Bounds from concavity in the site-dependent Hubbard model on a chain with triangles, 7-rings and four sites per cell at n = 1

Spin-½ electrons move on an infinite one-dimensional lattice with sites A, B, C and D in each cell. Each cell's bonds, with the far end's cell offset in brackets, are of five types:
  α: A–B
  β: A–D
  γ: C–D, C–D(1)
  δ: B–B(1)
  ζ: C–C(1)
Coordination numbers are 2 for A, 3 for B and D, and 4 for C.

  H = −Σ_bonds t T_ij + Σ_sites U d_i,

with T_ij = Σ_σ (c†_iσ c_jσ + h.c.), n_i = n_i↑ + n_i↓ and d_i = n_i↑ n_i↓. Here t = 1; U = 6 on A; U = 0 on B, C and D. There is n = 1 electron per site, and e is the ground-state energy per site. Let x = 6 be the value of U where it is not zero. What do energy bounds at other values of x prove about w = ⟨∂H/∂x⟩ per site, in any ground state at x = 6?

Bounds on e and w are rounded outwards (lower ones down, upper ones up). Gaps come from the printed numbers.

Here w = 0.25⟨d_i on A⟩, averaged over equivalent terms. The ground state at x = 6 is a trial state at any other x, so e(x) ≤ e(6) + (x − 6)w. A lower bound at a larger x therefore limits w from below, and one at a smaller x from above.

Lower bounds come from Anderson's argument. In a symmetry-averaged state equivalent terms have equal means, so one cell of H − μ Σ n_i has the same mean as any cluster operator h with the same total coefficient for each type of term. That mean is at least the lowest level of h over all particle numbers, or the sum of these if several clusters share h. The coefficients are optimized on the sites C0 A1 C1 D1 (I) and B0 A1 B1 B2 (II), and then on B0 C0 A1 B1 C1 D1 B2, there with T_ij and S_i·S_j allowed on further pairs (S_i the spin at i), in 0.7 s a point. Sites are named by position, so B1 is site B of cell 1. Upper bounds are from matrix-product states of bond dimension up to 56. The gap between the two is given relative to the energy that the upper bound gains over uncorrelated sites, filled at random so as to minimize just the on-site terms. These have energy 0.

At x = 6, with sites numbered from 1 as listed, the coefficients on four sites, at μ = 0.58, round to
  h on I = −T_24 − 2(T_14 + T_34)/2 − T_13 + 3.05 d_2 − 0.15 n_2 − 0.58(n_1 + n_3)/2 − 0.58 n_4.
  h on II = −T_23 − (T_13 + T_34)/2 + 2.95 d_2 − 0.43 n_2 − 0.58 n_3.
With 0, 1, 2, … electrons the lowest levels are about 0.00, −2.56, −5.12, −5.592, −5.594, −4.88, −4.17, −2.77, 0.43 on I; 0.00, −1.68, −3.188, −3.188, −3.188, −3.188, −3.01, −1.90, 0.93 on II. The proved minima give e ≥ [−5.5938 − 3.1885 + 0.58 × 4]/4 ≥ −1.616.

At x = 12, the coefficients on four sites, at μ = 0.7, round to
  h on I = −T_24 − 2(T_14 + T_34)/2 − T_13 + 5.78 d_2 − 0.18 n_2 − 0.7(n_1 + n_3)/2 − 0.7 n_4.
  h on II = −T_23 − (T_13 + T_34)/2 + 6.22 d_2 − 0.52 n_2 − 0.7 n_3.
The levels are about 0.00, −2.65, −5.28, −5.789, −5.787, −5.14, −4.49, −3.14, 2.62 on I; 0.00, −1.78, −3.332, −3.332, −3.332, −3.332, −3.12, −2.07, 3.78 on II. The proved minima give e ≥ [−5.7888 − 3.3320 + 0.7 × 4]/4 ≥ −1.581.

The table's other lower bounds, including all those on 7 sites, come from separate certificates that are not shown. Unless stated otherwise, what follows uses the better lower bound in each row.
x | lower bound, 4 sites | lower bound, 7 sites | upper bound | gap
0 | −1.844 | −1.740 | – | –
1.5 | −1.718 | −1.619 | – | –
3 | −1.665 | −1.568 | −1.350 | 16%
4.5 | −1.635 | −1.542 | – | –
6 | −1.616 | −1.526 | −1.321 | 16%
9 | −1.593 | −1.508 | – | –
12 | −1.581 | −1.498 | −1.301 | 15%
18 | −1.566 | −1.487 | – | –
24 | −1.559 | −1.482 | – | –

The chords from x = 6 are:
  to 0: w ≤ (−1.321 + 1.740)/6 ≤ 0.070
  to 1.5: w ≤ (−1.321 + 1.619)/4.5 ≤ 0.067
  to 3: w ≤ (−1.321 + 1.568)/3 ≤ 0.083
  to 4.5: w ≤ (−1.321 + 1.542)/1.5 ≤ 0.148
  to 9: w ≥ (−1.508 + 1.321)/3 ≥ −0.063
  to 12: w ≥ (−1.498 + 1.321)/6 ≥ −0.030
  to 18: w ≥ (−1.487 + 1.321)/12 ≥ −0.014
  to 24: w ≥ (−1.482 + 1.321)/18 ≥ −0.009
So −0.009 ≤ w ≤ 0.067, from x = 24 and 1.5. The trial state has 0.006 (uncertified). With four sites the range is −0.014 to 0.088. The short chord to 9 is not the best, and over so small a step the gap 0.205 amounts to 0.068 in w. The lower limit adds nothing to the obvious w ≥ 0.

At x = 3 the best chords go to 24 and 0: w ≥ (−1.482 + 1.350)/21 ≥ −0.007 and w ≤ (−1.350 + 1.740)/3 ≤ 0.130, against 0.016 in the trial state.
At x = 12 the best chords go to 24 and 3: w ≥ (−1.482 + 1.301)/12 ≥ −0.016 and w ≤ (−1.301 + 1.568)/9 ≤ 0.030, against 0.002 in the trial state.
These two ranges overlap, so they do not prove that w changes at all. Concavity also fills in the table: e(7.5) is at least the average of −1.526 and −1.508, so at least −1.517, and at most −1.321 + 1.5 × (0.067) ≤ −1.220.